Temple and Schur bounds for Ni₃Cr₂ as a fan of 3 triangles

Sites 1, 5 are Cr³⁺ (s = 3/2); sites 2, 3, 4 are Ni²⁺ (s = 1). H = Σ J Sᵢ·Sⱼ over 7 bonds (model values, cm⁻¹):
J = 22 on 4–5
J = 20 on 1–2, 1–5, 2–5, 3–5
J = −8 on 2–3
J = −6 on 3–4
Bound E(S), the lowest energy of total spin S, and find the ground state's spin.

Bounds are rounded outwards (lower ones down, upper ones up), and the squared elements w and the terms of Schur's sum are rounded up. Errors and differences come from the printed numbers.

With S(…) summing spins, H is H₀ = 20 S₁·S₂ − 6 S₃·S₄ + 20 S(1,2,3,4)·S₅ plus V = −8 S₂·S₃ + 2 S₄·S₅. If S(1,2), S(3,4) and S(1,2,3,4) have spins a, b and c, H₀ has Kambe's levels ε = 10 a(a+1) − 3 b(b+1) − 10 c(c+1) + 10 S(S+1) − 83. Piece by piece,
  −8 S₂·S₃ ≥ −8×1×1 = −8
  2 S₄·S₅ ≥ −2×1×(3/2 + 1) = −5
So V ≥ −8 − 5 = −13.

By Weyl, a sector's nth level is at least its nth ε − 13; ρ is this bound for n = 2. Its first Kambe state has ⟨H⟩ = η ≥ E, where each bond of V adds J × projection factors × the dot product of the groups it joins. V's squared elements w to other states follow from 6j symbols, and only nonzero ones are listed. Temple gives E ≥ η − Σw/(ρ − η) if η < ρ. The Schur complement gives E ≥ L if L < ρ and Σ w/(ε − 13 − L) ≤ η − L.

S = 2, 21 multiplets: (a, b, c) = (3/2, 2, 7/2) at ε = −161, (1/2, 2, 5/2) at −121, (5/2, 2, 7/2) at −111, (5/2, 1, 7/2) at −99, …
  η = −161 − 8×(4/15)×(1/2)×3 + 2×(2/7)×(−27/4) = −5882/35, between −168.057143 and −168.057142, and ρ = −134.
  To (5/2, 2, 7/2) at −111: w = 8²×27/50 = 34.56
  To (5/2, 1, 7/2) at −99: w = 8²×3/10 = 19.2
  To (3/2, 2, 5/2) at −91: w = 2²×12/49 < 0.979592
  To (3/2, 1, 5/2) at −79: w = 2²×4/7 < 2.28572
  Temple: E ≥ −168.057143 − 57.025312/34.057142 ≥ −169.732.
  Schur: L = −169.202 works, as 34.56/45.202 + 19.2/57.202 + 0.979592/65.202 + 2.28572/77.202 ≤ 0.764568 + 0.335653 + 0.015024 + 0.029608 = 1.144853 ≤ 1.144857.

S = 1, 18 multiplets: (a, b, c) = (1/2, 2, 5/2) at ε = −161, (3/2, 2, 5/2) at −131, (3/2, 1, 5/2) at −119, (1/2, 2, 3/2) at −111, …
  η = −161 − 8×(−2/3)×(1/2) + 2×(2/5)×(−21/4) = −2438/15, between −162.5334 and −162.5333, and ρ = −144.
  To (3/2, 2, 5/2) at −131: w = 8²×35/36 < 62.23
  To (3/2, 1, 5/2) at −119: w = 8²×5/12 < 26.67
  To (1/2, 2, 3/2) at −111: w = 2²×9/100 = 0.36
  To (1/2, 1, 3/2) at −99: w = 2²×9/20 = 1.8
  Temple: E ≥ −162.5334 − 91.06/18.5333 ≥ −167.447.
  Schur: L = −166.164 works, as 62.23/22.164 + 26.67/34.164 + 0.36/42.164 + 1.8/54.164 ≤ 2.8078 + 0.7807 + 0.0086 + 0.0333 = 3.6304 ≤ 3.6306.

Diagonalization certifies −168.97898 ≤ E(2) ≤ −168.97897. Errors from that upper end, relative to η − E ≈ −168.057142 + 168.97897 = 0.921828, with Schur and Ritz keeping the lowest Kambe states exactly:
  Weyl: ≥ −174 (545%)
  Temple: ≥ −169.732 (82%)
  1 state: ≥ −169.202 (24%), ≤ −168.057142 (100%)
  2 states: ≥ −169.203 (24%), ≤ −168.057142 (100%)
  3 states: ≥ −169.014 (3.8%), ≤ −168.695 (31%)
  5 states: ≥ −168.9821 (0.34%), ≤ −168.951 (3.0%)
  10 states: ≥ −168.97903 (<0.01%), ≤ −168.97860 (0.040%)
Schur's bound holds at every size, but need not rise with it.
Second-order perturbation theory, −168.057142 − 34.56/50 − 19.2/62 − 0.979592/70 − 2.28572/82 ≈ −169.100, is too low by 13% of η − E.

For other spins Weyl gives E(3) ≥ −154 from (5/2, 2, 9/2), E(0) ≥ −144 from (1/2, 2, 3/2), E(4) ≥ −74 from (5/2, 2, 9/2), and no less for the rest. So S = 2 is lowest, by between −166.164 + 168.97897 = 2.81497 and −162.5333 + 168.97898 = 6.44568 cm⁻¹.